Hydrogen in a hard sphere with a transverse electric field, an electric field and a magnetic field

In atomic units and without spin, H = ½(p + A)² − 1/r + 0.05x + 0.03z, with A = 0.05(−y, x, 0), in the continuum ball r < 6, with ψ = 0 at its wall. Enclose E, the lowest level.

Bounds are rounded outwards (lower ones and floors down, upper ones up). Gaps come from the printed numbers.

Split off U = 0.05x + 0.03z + 0.00125(x² + y²), which is at least −0.3 − 0.18 = −0.48 in the ball. The rest, including 0.05L_z, separates, and local energies bound its first levels:
level | orbital (m) | at least | with U = −0.48
1 | 1s | −0.4993 | −0.9793
2 | 2p (−1) | −0.1056 | −0.5856
3 | 2p (0) | −0.0556 | −0.5356
4 | 2p (1) | −0.0056 | −0.4856
5 | 2s | 0.0127 | −0.4673
6 | 3d (−2) | 0.0803 | −0.3997
7 | 3d (−1) | 0.1303 | −0.3497
8 | 3d (0) | 0.1803 | −0.2997
9 | 3d (1) | 0.2303 | −0.2497
10 | 4f (−3) | 0.2715 | −0.2085
11 | 3d (2) | 0.2803 | −0.1997
12 | 4f (−2) | 0.3215 | −0.1585

Try f = (6 − r)Y(0, 0), where Y(ℓ, m) are normalized spherical harmonics with Condon–Shortley signs.
  xY(0, 0) = r[−(√6/6)Y(1, 1) + (√6/6)Y(1, −1)], and ⟨r⟩ = 3.
  zY(0, 0) = r[(√3/3)Y(1, 0)], and ⟨r⟩ = 3.
  (x² + y²)Y(0, 0) = r²[(2/3)Y(0, 0) − (2√5/15)Y(2, 0)], and ⟨r²⟩ = 72/7.
With ⟨½p²⟩ = 5/36 and ⟨1/r⟩ = 5/12, E ≤ 5/36 − 5/12 + 3/350 ≤ −0.2692, and the variance is 0.09885. Temple's bound E ≥ ⟨H⟩ − variance/(ρ − ⟨H⟩) needs a floor ρ under level 2 but above ⟨H⟩, and −0.5856 is too low.

To raise it, replace U by sU − 0.48(1 − s), so that every level rises with s. A floor ρ for one level then stays valid at larger s. There, each negative root of (H − ρ)v = μ(H − ρ)²v in a basis gives a floor ρ + 1/μ for one of the levels below (Lehmann). With 506 polynomials, and each s chosen beforehand from their Ritz values:
s | floor used | new floors, from level 1 | seconds, given the matrices
0.05 | −0.1585 for level 12 | −0.9552, −0.5612, −0.5115, −0.4616, −0.4422, −0.3750, −0.3253, −0.2754, −0.2253, −0.1836, −0.1750 | 0.1
0.1 | −0.1836 for level 10 | −0.9312, −0.5372, −0.4877, −0.4384, −0.4162, −0.3504, −0.3010, −0.2511, −0.2010 | 0.1
0.15 | −0.2010 for level 9 | −0.9071, −0.5135, −0.4643, −0.4158, −0.3896, −0.3260, −0.2768, −0.2271 | 0.09
0.2 | −0.2271 for level 8 | −0.8831, −0.4901, −0.4412, −0.3934, −0.3626, −0.3017, −0.2528 | 0.09
0.25 | −0.2528 for level 7 | −0.8592, −0.4670, −0.4183, −0.3712, −0.3354, −0.2776 | 0.09
0.3 | −0.2776 for level 6 | −0.8352, −0.4442, −0.3957, −0.3491, −0.3081 | 0.09
0.35 | −0.3081 for level 5 | −0.8113, −0.4218, −0.3733, −0.3270 | 0.09
0.4 | −0.3270 for level 4 | −0.7875, −0.3997, −0.3512 | 0.09
0.45 | −0.3512 for level 3 | −0.7637, −0.3779 | 0.09
With ρ = −0.3779 as the floor for level 2, the single function f still gives nothing. Four orthogonal functions, each normalized, do better:
function | row of H | row of H² | coefficient
(6 − r)Y(0, 0) | −0.2692, 0.2261, −0.0655, 0.0655 | 0.1713, −0.1121, 0.0043, −0.0109 | 10
(6 − r)(r − 3)Y(0, 0) | 0.2261, 0.0100, −0.0433, 0.0433 | −0.1121, 0.3130, −0.0319, 0.0276 | −5
r(6 − r)Y(1, 1) | −0.0655, −0.0433, 0.0650, 0 | 0.0043, −0.0319, 0.0677, −0.0075 | 1
r(6 − r)Y(1, −1) | 0.0655, 0.0433, 0, −0.0350 | −0.0109, 0.0276, −0.0075, 0.0647 | −1
That mixture has ⟨H⟩ ≈ −51.004/127 ≈ −0.4016, ⟨H²⟩ ≈ 37.2114/127 ≈ 0.2930 and variance 0.132, so −6.0 ≤ E ≤ −0.4.

Lehmann's lower bound is Temple's for the best mixture. Here it and Ritz's upper bound use polynomials in r, x, y and z that vanish at the wall, and Δ ≈ 0.348 is the distance to level 2.
degree | functions | Lehmann from −0.3779 | Ritz | gap/Δ | seconds, given the matrices
1 | 1 | no bound | −0.2692 | – | 0.004
2 | 5 | −5.3 | −0.4 | 14 | 0.003
3 | 14 | −1.41 | −0.47 | 2.7 | 0.004
4 | 30 | −0.76 | −0.49 | 0.78 | 0.005
5 | 55 | −0.536 | −0.503 | 0.095 | 0.006
7 | 140 | −0.50409 | −0.50393 | 4.6e-4 | 0.02
9 | 285 | −0.50393319 | −0.50393290 | 8.3e-7 | 0.06
The first floor, −0.5856, is below E itself.

The best function has ⟨x⟩ ≈ −0.215 (f has 0), ⟨z⟩ ≈ −0.130 (f has 0) and ⟨x² + y²⟩ ≈ 2.06 (f has 6.86), and its largest weights are 0.9837 on Y(0, 0), 0.0072 on Y(1, −1), 0.0046 on Y(1, 1), 0.0042 on Y(1, 0) and 1.0e-4 on Y(2, −1) (uncertified).

Scaling the applied fields:
factor | steps in s | level 2's floor before | after | lower | upper
0.1 | 1 | −0.1086 | −0.0613 | −0.499323 | −0.499322
0.3 | 2 | −0.2146 | −0.0769 | −0.499683 | −0.499682
0.7 | 10 | −0.4266 | −0.1469 | −0.501517 | −0.501516
1 | 9 | −0.5856 | −0.3779 | −0.503934 | −0.503932
At factor 1.3 no bound was found.